Contact forces on a line: energy bounds for AAB, AAAB, AAAAB and AAAAAB with masses 2 : 1

Particles on a continuous line, at zero total momentum, have H = Σpᵢ²/2mᵢ − Σgᵢⱼ δ(xᵢ − xⱼ), with ħ = 1, masses m_A = 2 and m_B = 1, and couplings g_AA = 2 and g_AB = 1. Like particles are bosons. Bound the bottom E of the spectrum of AAB, AAAB, AAAAB and AAAAAB, and test its stability.

Bounds given as decimals are rounded outwards (lower ones down, upper ones up), and decimal values of ε down. Percentages come from the printed numbers.

Pairs. If the kinetic energy is shared out as Σaᵢⱼpᵢⱼ², with pᵢⱼ conjugate to xᵢ − xⱼ, each attractive pair contributes at least −g²/4a. With μ the reduced mass, the naive a = 1/[2μ(N − 1)], for N particles, drops the pairs' overall motion, and Hall and Post's a = (mᵢ + mⱼ)/(2μΣm) does not. Their optimized version also mixes spectators' momenta into each pᵢⱼ (particles are numbered alphabetically). Percentages are gaps to the best upper bound, relative to its size.
For AAB, the attractive pairs AA and AB get a = (1/4, 3/8) and E ≥ −4 + 2 × (−2/3) = −16/3 (67%), or a = (2/5, 9/20) and E ≥ −5/2 + 2 × (−5/9) = −65/18 (13%). With p₁₂ = (p₁ − p₂)/2 and p₁₃ = (p₁ − p₃)/2 + (3/10)p₂, the shares can be a = (0.4691, 0.3858), rounded down, and E ≥ −3.428 (7.1%).
For AAAB, the attractive pairs AA and AB get a = (1/6, 1/4) and E ≥ 3 × (−6) + 3 × (−1) = −21 (98%), or a = (2/7, 9/28) and E ≥ 3 × (−7/2) + 3 × (−7/9) = −77/6 (21%). With p₁₂ = (p₁ − p₂)/2 and p₁₄ = (p₁ − p₄)/2 + (3/10)(p₂ + p₃), the shares can be a = (0.3195, 0.2588), rounded down, and E ≥ −12.29 (16%).
For AAAAB, the attractive pairs AA and AB get a = (1/8, 3/16) and E ≥ 6 × (−8) + 4 × (−4/3) = −160/3 (117%), or a = (2/9, 1/4) and E ≥ 6 × (−9/2) + 4 × (−1) = −31 (26%). With p₁₂ = (p₁ − p₂)/2 and p₁₅ = (p₁ − p₅)/2 + (3/10)(p₂ + p₃ + p₄), the shares can be a = (0.24221, 0.19463), rounded down, and E ≥ −29.91 (22%).
For AAAAAB, the attractive pairs AA and AB get a = (1/10, 3/20) and E ≥ 10 × (−10) + 5 × (−5/3) = −325/3 (130%), or a = (2/11, 9/44) and E ≥ 10 × (−11/2) + 5 × (−11/9) = −550/9 (30%). With p₁₂ = (p₁ − p₂)/2 and p₁₆ = (p₁ − p₆)/2 + (3/10)(p₂ + p₃ + p₄ + p₅), the shares can be a = (0.19501, 0.15589), rounded down, and E ≥ −59.30 (26%).

Orderings. Cut space into the orderings of the particles, and split each contact's g into shares y and y′ for the two orderings that meet there. In one ordering, give the particles numbers u that step up by y from left to right. Completing the squares |∂ᵢΨ + 2mᵢuᵢΨ|², with Σmu shifted to 0, absorbs those shares and leaves the energy ε = −2[Σmu² − (Σmu)²/Σm], so E ≥ min ε. One choice is y = g/2. Another is Barta's, 2mᵢuᵢ = −∂ᵢ ln ψ for ψ = exp(−Σκᵢⱼ|xᵢ − xⱼ|) with κ = μg, and then ε is ψ's local energy. Mirror images are counted together.
For AAB, κ = 2 (AA) and 2/3 (AB).
ordering | ε for y = g/2 | 2mu from ψ | its ε
AAB | −18/5 | −8/3, 4/3, 4/3 | −28/9
ABA | −2 | −8/3, 0, 8/3 | −32/9
Halving is limited by AAB, where u = (0, 1, 3/2) and E ≥ −2[17/4 − (7/2)²/5] = −18/5 (12%). Barta's choice is limited by ABA, and gives E ≥ −32/9 (11%).
For AAAB, κ = 2 (AA) and 2/3 (AB).
ordering | ε for y = g/2 | 2mu from ψ | its ε
AAAB | −83/7 | −14/3, −2/3, 10/3, 2 | −31/3
AABA | −59/7 | −14/3, −2/3, 2/3, 14/3 | −101/9
Halving is limited by AAAB, where u = (0, 1, 2, 5/2) and E ≥ −2[65/4 − (17/2)²/7] = −83/7 (12%). Barta's choice is limited by AABA, and gives E ≥ −101/9 (5.8%).
For AAAAB, κ = 2 (AA) and 2/3 (AB).
ordering | ε for y = g/2 | 2mu from ψ | its ε
AAAAB | −244/9 | −20/3, −8/3, 4/3, 16/3, 8/3 | −24
AAABA | −196/9 | −20/3, −8/3, 4/3, 4/3, 20/3 | −76/3
AABAA | −20 | −20/3, −8/3, 0, 8/3, 20/3 | −232/9
Halving is limited by AAAAB, where u = (0, 1, 2, 3, 7/2) and E ≥ −2[161/4 − (31/2)²/9] = −244/9 (10%). Barta's choice is limited by AABAA, and gives E ≥ −232/9 (5.0%).
For AAAAAB, κ = 2 (AA) and 2/3 (AB).
ordering | ε for y = g/2 | 2mu from ψ | its ε
AAAAAB | −565/11 | −26/3, −14/3, −2/3, 10/3, 22/3, 10/3 | −415/9
AAAABA | −485/11 | −26/3, −14/3, −2/3, 10/3, 2, 26/3 | −431/9
AAABAA | −445/11 | −26/3, −14/3, −2/3, 2/3, 14/3, 26/3 | −439/9
Halving is limited by AAAAAB, where u = (0, 1, 2, 3, 4, 9/2) and E ≥ −2[321/4 − (49/2)²/11] = −565/11 (9.2%). Barta's choice is limited by AAABAA, and gives E ≥ −439/9 (3.7%).

Best shares. Maximizing min ε, with y + y′ ≥ g at each contact, is a convex problem, whose solution is rounded here. The last column compares its multipliers with the orderings' probabilities in the best one-term trial state shown below, each rounded so that they add up to 1. For AAB:
ordering | y | ε | probability
AAB | 1, 0.367 | −3.203 | 0.785 / 0.794
ABA | 0.633, 0.633 | −3.206 | 0.215 / 0.206
So E ≥ −3.206, and with six decimals in y, E ≥ −3.2034 (0.053%, 0.05 s).
For AAAB:
ordering | y | ε | probability
AAAB | 1, 1, 0.234 | −10.62 | 0.679 / 0.687
AABA | 1, 0.5, 0.766 | −10.61 | 0.321 / 0.313
So E ≥ −10.62, and with six decimals in y, E ≥ −10.6093 (0.038%, 0.01 s).
For AAAAB:
ordering | y | ε | probability
AAAAB | 1, 1, 1, 0.1 | −24.56 | 0.613 / 0.621
AAABA | 1, 1, 0.367, 0.9 | −24.56 | 0.270 / 0.264
AABAA | 1, 0.633, 0.633, 1 | −24.54 | 0.117 / 0.115
So E ≥ −24.56, and with six decimals in y, E ≥ −24.5512 (0.024%, 0.02 s).
For AAAAAB:
ordering | y | ε | probability
AAAAAB | 1, 1, 1, 1, −0.034 | −47.03 | 0.565 / 0.591
AAAABA | 1, 1, 1, 0.233, 1.034 | −47.04 | 0.240 / 0.227
AAABAA | 1, 1, 0.5, 0.767, 1 | −47.04 | 0.195 / 0.182
So E ≥ −47.04, and with six decimals in y, E ≥ −47.0289 (0.018%, 0.02 s).

Upper bounds. The state exp(−Σ c × gap between neighbours) is continuous if each rate c depends only on the two groups that the gap separates, and an ordering then has weight Π1/c, as does its mirror image.
For AAB, ψ has c = 8/3 (A|AB) and 4/3 (B|AA), and the weighted mean of its ε gives E ≤ −16/5. Rates (2.7, 1.4) give −3.2002, and a sum of six such terms gives −3.2017 (0.2 s).
For AAAB, ψ has c = 14/3 (A|AAB), 2 (B|AAA) and 16/3 (AA|AB), and the weighted mean of its ε gives E ≤ −53/5. Rates (4.6, 2.1, 5.3) give −10.6035, and a sum of six such terms gives −10.6053 (0.2 s).
For AAAAB, ψ has c = 20/3 (A|AAAB), 8/3 (B|AAAA), 28/3 (AA|AAB) and 8 (AB|AAA), and the weighted mean of its ε gives E ≤ −368/15. Rates (6.6, 2.8, 9.3, 8.1) give −24.5405, and a sum of six such terms gives −24.5452 (1.4 s).
For AAAAAB, ψ has c = 26/3 (A|AAAAB), 10/3 (B|AAAAA), 40/3 (AA|AAAB), 32/3 (AB|AAAA) and 14 (AAA|AAB), and the weighted mean of its ε gives E ≤ −47. A sum of six such terms gives −47.0203 (0.6 s).

Result. The same method bounds the fragments, whose energies are the break-up thresholds. For AAB, −3.2034 ≤ E ≤ −3.2017. The thresholds obey E(AA) ≥ −2 and E(AB) ≥ −1/3, so AAB is stable by at least 1.2. For AAAB, −10.6093 ≤ E ≤ −10.6053. The thresholds obey E(AAA) ≥ −8.0000, E(AAB) ≥ −3.2034 and E(AB) + E(AA) ≥ −2.3334, so AAAB is stable by at least 2.6. For AAAAB, −24.5512 ≤ E ≤ −24.5452. The thresholds obey E(AAAA) ≥ −20.0000, E(AAAB) ≥ −10.6093, E(AAA) + E(AB) ≥ −8.3334 and E(AAB) + E(AA) ≥ −5.2034, so AAAAB is stable by at least 4.5. For AAAAAB, −47.0289 ≤ E ≤ −47.0203. The thresholds obey E(AAAAA) ≥ −40.0000, E(AAAAB) ≥ −24.5512, E(AAAA) + E(AB) ≥ −20.3334 and E(AAAB) + E(AA) ≥ −12.6093, and the rest are no lower than the last, so AAAAAB is stable by at least 7.0.